Bounds on ground-state correlations in the extended Hubbard model on a chain with triangles and four sites per cell at n = 1

Spin-½ electrons move on an infinite one-dimensional lattice with sites A, B, C and D in each cell. Each cell's bonds, with the far end's cell offset in brackets, are of three types:
  α: A–B, A–C, B–D, C–D
  β: A–D
  γ: A–D(1)
Coordination numbers are 4 for A and D, and 2 for B and C.

  H = Σ_bonds [−t T_ij + V q_i q_j] + Σ_sites (U/2) q_i²,

with T_ij = Σ_σ (c†_iσ c_jσ + h.c.) and q_i = n_i − 1. Here t = 1, V = 1.5 and U = 4. There is n = 1 electron per site, and e is the ground-state energy per site. What can be proved about ⟨q(B0)²⟩ and ⟨S(A0)·S(B0)⟩, with S_i the spin at i, and about other local means, in any ground state averaged over the translations and point symmetries of H? Sites are named by position, so B1 is site B of cell 1.

Bounds and proved ranges are rounded outwards (lower ends down, upper ends up). Percentages and ratios come from the printed numbers.

Averaging also over spin rotations changes none of the means bounded here. The state's expectation values (moments) have the given density, and obey four more kinds of constraint. Minimizing and maximizing a mean over all symmetric moments that do so is a semidefinite program, whose dual certifies the range.

Positivity: ⟨O†O⟩ ≥ 0 for every O on one bond, and for all linear combinations of the following. Operators are taken from windows: those of radius 0 to 2, counted in bonds, around the site A0 hold 1, 5 and 9 sites. The largest supplies c_i; b_i. That of radius 1 supplies S_i; {n_i, n_i²}; c_i c_i; c†_i c_j; c_i c_j; q_i c_j; S_i c_j; c†_i c_j c_j; S_i S_j; S_i c_l; q_i c_l. Here a pair i, j is a bond; l is two bonds from i; b_iσ = (2n_i,−σ − 1)c_iσ. Adjoints and all spin components are included. Positivity is also imposed for all O on the sites A0 B0 D0, A0 B0 C0, A0 B0 D1 and A0 D0 D1. These involve 655 moments and give e ≥ −0.8618.

Energy: a ground state lies below every trial state. Uncorrelated sites, filled at random so as to minimize just the on-site terms, have energy 0. A Hartree–Fock state in a doubled cell (local spins up to 0.37, hardly any net spin) gives e ≤ −0.7290. Matrix-product states of bond dimension 16, 40 and 100 give e ≤ −0.7731, −0.7827 and −0.7849. So the moments' energy is held below −0.7849.

Stationarity: ⟨[H, O]⟩ = 0 for every number-conserving O. A search among O of low degree gave 17 independent equations with no new moments, raising the bound to −0.8598. An example follows. We write X_ij = Σ_σ (c†_iσ c_jσ + h.c.)(n_i,−σ − ½).
O = Σ_σ c†_iσ c_jσ − h.c., with i = B0, j = A0, gives after merging equivalent terms
  −2⟨q(A0)⟩ + 2⟨q(B0)⟩ + ⟨T(A0,B0)⟩ − 2.5⟨X(A0,B0)⟩ + 2.5⟨X(B0,A0)⟩ − ⟨T(A0,D0)⟩ + ⟨T(B0,C0)⟩ + ⟨T(B0,D1)⟩ − 1.5⟨q(B0) T(A0,C0)⟩ − 1.5⟨q(D1) T(A0,B0)⟩ = 0.
From the best trial state's unrounded means these terms are about −0.08, −0.08, 0.80, −0.08, −0.07, −0.28, −0.08, −0.08, 0.02 and −0.07, which cancel to two decimals. Without stationarity, the moments found at the lowest and highest ⟨q(B0)²⟩ make it −0.25 and 0.12.

Stability: the state is a ground state of H − μN for some chemical potential μ, so ⟨O†[H − μN, O]⟩ ≥ 0. This is imposed for linear combinations of one-site operators from the window of radius 1. Since μ is unknown, they have to conserve N. For Hermitian O it is the sum rule ⟨[O, [H, O]]⟩ ≥ 0:
  O = q(B0) gives 2⟨T(A0,B0)⟩ ≥ 0.

The table has the proved ranges as constraints are added, and then as some are weakened again.
constraints | ⟨q(B0)²⟩ | ⟨S(A0)·S(B0)⟩ | seconds
single bonds and energy | 0.000 to 1.000 | −0.738 to 0.215 | 0.2
positivity and energy | 0.091 to 0.452 | −0.351 to 0.006 | 4
+ stationarity | 0.124 to 0.424 | −0.337 to −0.004 | 4
+ stability | 0.124 to 0.424 | −0.337 to −0.004 | 4
all four, with the mean-field ceiling −0.7290 | 0.097 to 0.523 | −0.368 to 0.030 | 4
no energy ceiling | 0.000 to 1.000 | −0.378 to 0.250 | 4
no energy ceiling and no stability | 0.000 to 1.000 | −0.378 to 0.250 | 4
For ⟨q(B0)²⟩, stationarity narrows the range by 17%. With no ceiling it is 3.3 times as wide. For ⟨S(A0)·S(B0)⟩, stationarity narrows the range by 6.7%. With no ceiling it is 1.9 times as wide.

With all constraints, the proved ranges are these, beside uncertified values.
mean | bonds apart | proved range | best trial state | mean field
⟨q(B0)⟩ | 0 | −0.101 to 0.204 | −0.040 | −0.049
⟨q(A0)⟩ | 0 | −0.204 to 0.101 | 0.040 | 0.049
⟨q(B0)²⟩ | 0 | 0.124 to 0.424 | 0.194 | 0.222
⟨q(A0)²⟩ | 0 | 0.244 to 0.559 | 0.321 | 0.353
⟨T(A0,D1)⟩ | 1 | 0.359 to 1.413 | 1.029 | 1.001
⟨T(A0,D0)⟩ | 1 | 0.026 to 1.309 | 0.279 | 0.223
⟨T(A0,B0)⟩ | 1 | 0.563 to 0.924 | 0.798 | 0.816
⟨T(B0,D1)⟩ | 2 | −0.280 to 0.250 | −0.081 | −0.077
⟨T(D0,D1)⟩ | 2 | −0.683 to 0.210 | −0.262 | −0.237
⟨S(A0)·S(B0)⟩ | 1 | −0.337 to −0.004 | −0.210 | −0.164
⟨S(A0)·S(D1)⟩ | 1 | −0.399 to 0.075 | −0.234 | −0.168
⟨S(A0)·S(D0)⟩ | 1 | −0.309 to 0.138 | 0.052 | 0.074
⟨S(B0)·S(D1)⟩ | 2 | −0.242 to 0.159 | 0.084 | 0.102
⟨q(A0) q(D1)⟩ | 1 | −0.392 to 0.011 | −0.124 | −0.123
⟨q(A0) q(B0)⟩ | 1 | −0.256 to −0.044 | −0.079 | −0.086
⟨q(A0) q(D0)⟩ | 1 | −0.277 to 0.116 | −0.030 | −0.020

The sign of the spin correlation is antiferromagnetic for ⟨S(A0)·S(B0)⟩, and left open for ⟨S(A0)·S(D1)⟩, ⟨S(A0)·S(D0)⟩ and ⟨S(B0)·S(D1)⟩. The ranges exclude none of the mean-field values. The energy itself is known to 9.5% of the 0.7849 gained over the uncorrelated sites: −0.8598 ≤ e ≤ −0.7849.